14 s and d bosons between the U(5) and SU(3) limits: the lowest L = 0 level

In the interacting boson model of a nucleus, 14 bosons occupy one s and five d states. With n_d the number of d bosons, d̃_m = (−1)^m d_(−m) and T_k = [d† × d̃] coupled to rank k,
H = 70 n_d − Q·Q + 2 T₄·T₄, Q = d†s + s†d̃ − (√7/2) T₂,
in units of the quadrupole strength. Bound E, the lowest energy with angular momentum L = 0.

After allowing for any numerical error, bounds are rounded outwards (lower ones down, upper ones up), and gaps come from the printed numbers. In the pair matrices, diagonal elements are rounded down, and the others away from zero.

Q is a generator of SU(3), and Q·Q = C/2 − 3L(L + 1)/8, with the Casimir C = λ² + μ² + λμ + 3λ + 3μ. Also T₄·T₄ = 18n_d(n_d + 5)/35 − [3τ(τ + 3) + L(L + 1)]/14, with τ the d bosons' seniority. So at L = 0, H = f − 0.5 C, with f = (526/7) n_d + (36/35) n_d² − (3/7) τ(τ + 3), and E is at least the sum of the parts' minima. This L allows τ = 0, 3, 6, 9, 12 with n_d = τ, τ + 2, …, and f is least at n_d = 0, τ = 0. With C ≤ 28·31 (at λ = 28, μ = 0), E ≥ 0 − 434 ≥ −434.00.

H is also a sum over 91 pairs, once one-body terms are shared among 13 partners. On the pair states (s², d²) of spin 0, (sd, d²) of spin 2 and d² of spin 4, the pair Hamiltonian, rounded so that its lowest eigenvalues can only fall, is [−0.7693, −4.4722; −4.4722, 14.6], [3.0653, 3.7417; 3.7417, 13.7071] and 9.9571, with lowest eigenvalues ≥ −1.976, 1.8814 and 9.9571. So E ≥ 91·(−1.976) ≥ −179.82. Fixing ⟨L·L⟩ = 0 gives −130.33. That optimum is no state, since its unrounded moments give ⟨|d†s − s†d̃|²⟩ ≈ −48 and ⟨T₃·T₃⟩ ≈ −3.9.

Squares of one-body operators can't be negative, so they can be subtracted from H first, as can any multiple of L·L, which vanishes in this sector. The best choice, rounded, is O₁†·O₁ + 1.09577 L·L, with O₁ = −0.4305 d†s + 1.6701 s†d̃ + 0.7558 (√7/2) T₂. The pair matrices become [−0.9118, −1.2568; −1.2568, 24.1555], [−0.7777, 1.9889; 1.9889, 19.1158] and −0.9747, with lowest eigenvalues ≥ −0.9747, −0.9746 and −0.9747. So E ≥ 91·(−0.9747) ≥ −88.70. Unrounded, the bound is −88.70. Reoptimized, it falls to −109.26 without the squares of rank 2, while any other one kind can be left out to these digits.

The lowest L = 0 states of the three symmetry limits, and diagonalization (588 states), give upper bounds. The relaxations' moments are uncertified.
source | bound on E | ⟨n_d⟩ | ⟨n_d²⟩ | ⟨Q·Q⟩ | ⟨T₄·T₄⟩
U(5) vibrator | ≤ −69.99 | 0 | 0 | 70.00 | 0
O(6) γ-soft rotor | ≤ 210.24 | 6.07 | 40.73 | 287.53 | 36.55
SU(3) rotor | ≤ 320.50 | 8.99 | 84.12 | 434.00 | 62.68
diagonalization | ≤ −88.18 | 0.39 | 0.95 | 118.40 | 1.46
with squares (40 ms) | ≥ −88.70 | 0.43 | 1.03 | 121.67 | 1.59
pairs and L·L (20 ms) | ≥ −130.33 | 0.66 | 9.20 | 192.54 | 8.11
So −88.70 ≤ E ≤ −88.18. Relative to the quadrupole energy 118.40, the gaps are 292% for the separate Casimirs, 36% for pairs with ⟨L·L⟩ fixed and 0.44% with squares.

Two lower bounds and the upper bound, for even L up to 8:
L | Casimirs | with squares | E ≤
0 | −434.00 | −88.70 | −88.18
2 | −358.15 | −82.00 | −46.56
4 | −279.25 | −65.87 | −1.58
6 | −197.28 | −40.08 | 48.10
8 | −112.26 | −4.67 | 102.70
E(2) − E(0) lies between 6.18 and 42.14, and the ratio [E(4) − E(0)]/[E(2) − E(0)] between 0.53 and 14.02.